Choosing moments to bound the energy of a seven-site cluster with 14 bonds in the Hubbard model

The seven sites have one orbital each, and the 14 bonds are 1–2–3–4–5–6, 1–6, 1–7, 2–5, 2–7, 3–6, 3–7, 4–6, 4–7 and 5–7. The Hamiltonian is H = −t Σ hᵢⱼ + U Σ nᵢ↑nᵢ↓, where hᵢⱼ = Σσ (c†ᵢσ cⱼσ + h.c.) hops along a bond. Here t = −1 and U = 3, so energies are in units of |t|.

E₀ is the lowest energy of this finite lattice model with seven electrons. Which of 11 families of constraints raise a lower bound on it most?

Bounds are rounded outwards (lower ones down, upper ones up), and in the table of candidates, shares between 1.5% and 2% are rounded down. Unless stated otherwise, gaps and percentages come from the printed numbers.

The one-electron levels are −2.719, −1.728, −0.640, 0, 0.198, 0.829 and 4.060, so seven free electrons leave an open shell, with one in the orbital at 0, at a total of −10.17. With the interaction, the best determinant found gives E₀ ≤ −5.407, and a Lanczos vector of spin 1/2 over 1225 determinants gives E₀ ≤ −5.958. Their difference, 0.551, serves as the correlation energy.

A ground state chosen with total Sᶻ = ½ makes the matrix ⟨A†B⟩ positive semidefinite for A, B in any list of operators, and has ⟨A†(Σnᵢ − 7)⟩ = ⟨A†(Sᶻ − ½)⟩ = 0, so the least ⟨H⟩ under these conditions is a lower bound. The first list has 1, cᵢσ, nᵢ, nᵢ↑nᵢ↓, cᵢ↑cᵢ↓, the spins Sᵢ and their adjoints. Averaging over the symmetry (3↔5) leaves 223 unknown moments, and the bound is −9.803. No state has the optimal moments found. They make site 2 empty, single and double with probabilities p₀ = 0.000, p₁ = 1.000 and p₂ = 0.000, for which Cauchy–Schwarz limits √(⟨h₁₂⟩² + ⟨h₂₃⟩² + ⟨h₂₅⟩² + ⟨h₂₇⟩²) to √(8p₁)(√p₀ + √p₂) = 0.00, yet they have √(1.268² + 0.252² + 0.252² + 1.281²) = 1.84.

At site 1 the equations of motion are
  [c₁↑, H] = c₂↑ + c₆↑ + c₇↑ + 3n₁↓c₁↑,
  [n₁↓c₁↑, H] = 3n₁↓c₁↑ + (n₁↓c₂↑ − S⁻₁c₂↓ + c†₂↓c₁↑c₁↓) + (n₁↓c₆↑ − S⁻₁c₆↓ + c†₆↓c₁↑c₁↓) + (n₁↓c₇↑ − S⁻₁c₇↓ + c†₇↓c₁↑c₁↓).
They suggest some of these 11 candidates, each taken together with adjoints, spin-rotated images and i ↔ j:
- Hubbard operators: nᵢ↓cᵢ↑ on the 7 sites
- bond hops: c†ᵢσ cⱼσ′ on the 14 bonds
- bond pairs: cᵢσ cⱼσ′ on the 14 bonds
- spin-dressed electrons: Sᶻᵢcⱼ↑ + S⁻ᵢcⱼ↓ on the 14 bonds
- charge-dressed electrons: nᵢcⱼ↑ on the 14 bonds
- pair-dressed holes: c†ⱼ↓cᵢ↑cᵢ↓ on the 14 bonds
- electron triples: cᵢ↑cᵢ↓cⱼ↑ on the 14 bonds
- exchange operators: Sᵢ·Sⱼ on the 14 bonds
- distant charge dressings: nᵢcₖ↑ on the 7 pairs i, k two bonds apart
- distant hops: c†ᵢσ cₖσ′ on the 7 pairs i, k two bonds apart
- two-site density matrices: ρ ⪰ 0 on the 14 bonds

Each round tries every candidate left. The table gives the share of the remaining gap that it closes, and the best is kept. A row ends when its family is kept, and too large means over 3500 moments. We stop after six rounds. Figures for sets whose bounds aren't printed use unrounded values.

candidate | round 1 | round 2 | round 3 | round 4 | round 5 | round 6
Hubbard operators | 73%
bond hops | 61% | 3% | 8% | 9% | 4%
bond pairs | 44% | 0% | <0.1% | 1% | <0.1% | 6%
spin-dressed electrons | <0.1% | 57%
charge-dressed electrons | 46% | 11% | 16%
pair-dressed holes | 31% | 5% | 15% | too large | too large | too large
electron triples | 0% | 0% | 1% | 0.1% | <0.1% | 0.2%
exchange operators | 0% | 0% | <0.1% | 0.1% | 0% | 0.2%
distant charge dressings | 16% | 7% | 7% | 17%
distant hops | 18% | 0% | 9% | 8% | 3% | 19%
two-site density matrices | 32% | 1.6% | 0.3% | <0.1% | 0% | 0.3%

round | added | moments | largest block | seconds for the kept set | E₀ ≥ | gap/correlation energy
1 | Hubbard operators | 317 | 17 | 0.1 | −7.009 | 191%
2 | spin-dressed electrons | 1081 | 32 | 1.1 | −6.413 | 83%
3 | charge-dressed electrons | 2167 | 52 | 6.3 | −6.341 | 70%
4 | distant charge dressings | 2579 | 57 | 16 | −6.277 | 58%
5 | bond hops | 2967 | 57 | 22 | −6.264 | 56%
6 | distant hops | 3159 | 79 | 30 | −6.205 | 45%

The spin-dressed electrons work together with the Hubbard operators: they raise the bound by under 0.001 in round 1, but by 0.596 in round 2. Once the Hubbard operators are in, the gain from bond hops falls from 2.326 to 0.036. Leaving one family out of the final set multiplies its gap by 1.31 (Hubbard operators), 1.71 (spin-dressed electrons), 1.13 (charge-dressed electrons), 1.07 (distant charge dressings), 1.25 (bond hops) and 1.24 (distant hops).

Here are some uncertified moments of the optima found, beside the symmetry-averaged trial state's. Spin correlations are left out where the energy needn't fix them yet.

moment | round 1 | round 2 | round 6 | trial state
⟨n₁⟩ | 0.968 | 0.965 | 0.945 | 0.833
⟨n₂⟩ | 0.997 | 1.034 | 1.025 | 1.041
⟨n₃⟩ | 1.003 | 0.990 | 1.007 | 1.085
⟨n₄⟩ | 1.022 | 1.024 | 1.023 | 1.030
⟨n₆⟩ | 0.968 | 0.925 | 0.918 | 0.798
⟨n₇⟩ | 1.038 | 1.071 | 1.075 | 1.127
⟨n₁↑n₁↓⟩ | 0.069 | 0.087 | 0.088 | 0.077
⟨n₂↑n₂↓⟩ | 0.108 | 0.155 | 0.153 | 0.182
⟨n₃↑n₃↓⟩ | 0.080 | 0.100 | 0.111 | 0.163
⟨n₄↑n₄↓⟩ | 0.138 | 0.161 | 0.159 | 0.179
⟨n₆↑n₆↓⟩ | 0.088 | 0.099 | 0.100 | 0.088
⟨n₇↑n₇↓⟩ | 0.125 | 0.179 | 0.181 | 0.230
⟨h₁₂⟩ | −0.835 | −0.877 | −0.879 | −0.871
⟨h₁₆⟩ | −0.709 | −0.798 | −0.830 | −1.228
⟨h₁₇⟩ | −0.546 | −0.321 | −0.339 | −0.147
⟨h₂₃⟩ | −0.500 | −0.427 | −0.416 | −0.332
⟨h₂₇⟩ | −0.920 | −1.022 | −1.024 | −1.268
⟨h₃₄⟩ | −0.773 | −0.774 | −0.778 | −0.892
⟨h₃₆⟩ | −0.536 | −0.523 | −0.498 | −0.410
⟨S₁·S₂⟩ | – | −0.195 | −0.170 | −0.117
⟨S₁·S₆⟩ | – | −0.167 | −0.139 | −0.283
⟨S₁·S₇⟩ | – | −0.105 | −0.044 | −0.004
⟨S₂·S₃⟩ | – | −0.067 | −0.027 | 0.007
⟨S₂·S₇⟩ | – | −0.235 | −0.229 | −0.303
⟨S₃·S₄⟩ | – | −0.169 | −0.157 | −0.200

With the multipliers checked in interval arithmetic, the families kept give −6.205 ≤ E₀ ≤ −5.958. For other values of U, here is the bracket with the first list and Hubbard operators, and the share of it that one more family closes.

U | −8 | −2 | 1 | 2 | 4 | 8 | 16
E₀ ≤ | −29.188 | −14.028 | −8.557 | −7.150 | −4.986 | −2.971 | −1.680
E₀ ≥ | −30.998 | −14.614 | −8.747 | −7.770 | −6.378 | −4.617 | −2.838
bond hops | 1% | 7% | 14% | 6% | 2% | 2% | 2%
bond pairs | 0% | 0% | 0% | 0% | 0% | 0% | 0%
spin-dressed electrons | 6% | 13% | 69% | 61% | 55% | 62% | 75%
charge-dressed electrons | 26% | 30% | 29% | 16% | 10% | 10% | 9%
pair-dressed holes | 17% | 23% | 17% | 8% | 4% | 3% | 3%
electron triples | 0% | 0% | 0% | 0% | 0% | 0% | 0%
exchange operators | 0% | 0% | 0% | 0% | 0% | 0% | 0%
distant charge dressings | 20% | 27% | 20% | 10% | 5% | 3% | 1%
distant hops | 1% | 5% | 0.2% | 0% | 0% | 0% | 0%
two-site density matrices | 5% | 4% | 0.1% | 1% | 2% | 4% | 7%